Weighted cluster bounds for the infinite-U Hubbard model on the frustrated diamond chain at n = 8/9

Spin-½ electrons move on an infinite one-dimensional lattice with sites A, B and C in each cell, and the operators c are projected so that no site is doubly occupied. Each cell's bonds, with the far end's cell offset in brackets, are of two types:
  α (sides): A–B, A–C, B–A(1), C–A(1), with t = −1
  β (short diagonals): B–C, with t = −0.8
Coordination numbers are 4 for A, and 3 for B and C.

  H = −Σ_bonds t T_ij,

with T_ij = Σ_σ (c†_iσ c_jσ + h.c.) and n_i = n_i↑ + n_i↓. There are n = 8/9 electrons per site, or 8/3 per cell, and e is the ground-state energy per site. How well do clusters of 2 to 10 sites bound e from below?

Bounds are rounded outwards (lower ones down, upper ones up), and levels are rounded down unless marked “about”; a tiny safety margin can shift even round values. Unless stated otherwise, gaps and percentages come from the printed numbers.

Single bonds. Sharing each site's terms equally among its bonds writes H − μ Σ n_i, with μ = 3.5, as a sum of two-site operators h.
  α, 4 per cell (1 = A, 2 = B): h = T_12 − 0.875 n_1 − (7/6) n_2. With N = 0 to 2 electrons the lowest levels are 0, −49/48 − (1/48)√2353 ≥ −2.0315 and −49/24.
  β, 1 per cell (1 = B, 2 = C): h = 0.8 T_12 − (7/6)(n_1 + n_2). The levels are 0, −59/30 and −7/3.
A cell has ⟨Σ n_i⟩ = 8/3, so e ≥ [4 × (−2.0417) − 2.3334 + 3.5 × 8/3]/3 ≥ −0.3890.

Upper bounds come from trial states. Uncorrelated sites, filled at random, have energy 0. A Fermi sea with one fixed spin direction on each site (a net spin of 0.44 per site) gives e ≤ −0.34782. Matrix-product states of bond dimension 16 and 40 give e ≤ −0.34780 and −0.34782, the last with Sᶻ = 4/3 per cell. A gap is the distance from a lower bound to −0.34782, relative to the energy 0.34782 gained over the uncorrelated sites.

Anderson's clusters. Averaging a ground state over the lattice's symmetries keeps its energy and gives equivalent terms equal means. The equivalent sites are B ~ C. So if a cluster operator h has the same total coefficient, for each type of term, as one cell of H − μ Σ n_i, then 3e − (8/3)μ = ⟨h⟩, which is at least the lowest level λ of h over all sectors of particle number and Sᶻ. Each bound has its own best μ, and a cluster's means refer to a mixture of the lowest states of h with the right density. The table gives the lower bound on e when each total is shared equally, and when the shares are optimized. Sites are named by position, so B1 is site B of cell 1.
row | sites | shape | bonds | largest sector | equal weights | optimized | gap | seconds
(a) | A0 B0 C0 | triangle | 2α 1β | 6 | −0.36185 | −0.36185 | 4.0% | <0.1
(b) | A0 B0 C0 A1 | two triangles | 4α 1β | 12 | −0.36185 | −0.36185 | 4.0% | <0.1
(c) | A0 B0 C0 A1 B1 | two triangles, one dangling site | 5α 1β | 30 | −0.39493 | −0.36185 | 4.0% | <0.1
(d) | A0 B0 C0 A1 B1 C1 | three triangles | 6α 2β | 90 | −0.38635 | −0.36185 | 4.0% | <0.1
(e) | A0 B0 C0 A1 B1 C1 A2 | four triangles | 8α 2β | 210 | −0.38073 | −0.36185 | 4.0% | 0.1
(f) | A0 B0 C0 A1 B1 C1 A2 B2 | four triangles, one dangling site | 9α 2β | 560 | −0.39517 | −0.36185 | 4.0% | 0.5
(g) | A0 B0 C0 A1 B1 C1 A2 B2 C2 | five triangles | 10α 3β | 1680 | −0.38712 | −0.36185 | 4.0% | 1
(h) | A0 B0 C0 A1 B1 C1 A2 B2 C2 A3 | six triangles | 12α 3β | 4200 | −0.37297 | −0.35640 | 2.5% | 2
With equal weights (c), (d), (e), (f), (g) and (h) each lose to some smaller cluster.

Number the sites as listed, from 1. Row (c) has bonds α 12 13 24 34 45, β 23. In its certificate, at μ = 3.26, h is the sum over rows of the coefficient times the average of the operators.
operators | equal share | mean at equal shares (uncertified) | optimized coefficient, rounded
T_ij on α bonds, total 4:
  T_12, T_13 | 2/5 | −0.25 | 1.49
  T_24, T_34 | 2/5 | −0.30 | 1.25
  T_45 | 1/5 | −0.11 | 1.26
n_i on A, total −3.26:
  n_1 | 1/2 | 0.89 | −1.21
  n_4 | 1/2 | 0.84 | −2.05
n_i on B and C, total −6.52:
  n_2, n_3 | 2/3 | 0.86 | −4.97
  n_5 | 1/3 | 0.98 | −1.55
The terms that leave no choice add 0.8 T_23.
With 0, 1, 2, … electrons the lowest levels are about 0.00, −3.48, −6.76, −9.05, −9.778, −9.780. The proved minimum gives e ≥ [−9.78001 + 3.26 × 8/3]/3 ≥ −0.36223. A separate certificate, not shown, has less rounded coefficients, and its own minimum over all particle numbers gives −0.36185. Equal weights let ⟨T_45⟩ exceed ⟨T_24⟩ by 0.19, and the optimum brings both to about −0.23.

Reweighting (c) gains 0.03308, or 70% of its gap at equal weights. By the unrounded bounds of separate runs, reweighting only T_ij gives over 99% of that gain and only n_i gives over 99%.

The gap 0.01403 of (c) splits among the terms of H by the difference of their uncertified means:
term | coefficient per site | mean in the bound | in the best trial state | part of the gap
T_ij on α bonds | 4/3 | −0.2334 | −0.2227 | 0.0143
T_ij on β bonds | 4/15 | −0.1900 | −0.1911 | −0.0003

Result: −0.35640 ≤ e ≤ −0.34782, a gap of 2.5%. The lower bound comes from row (h), by a separate certificate that is not shown.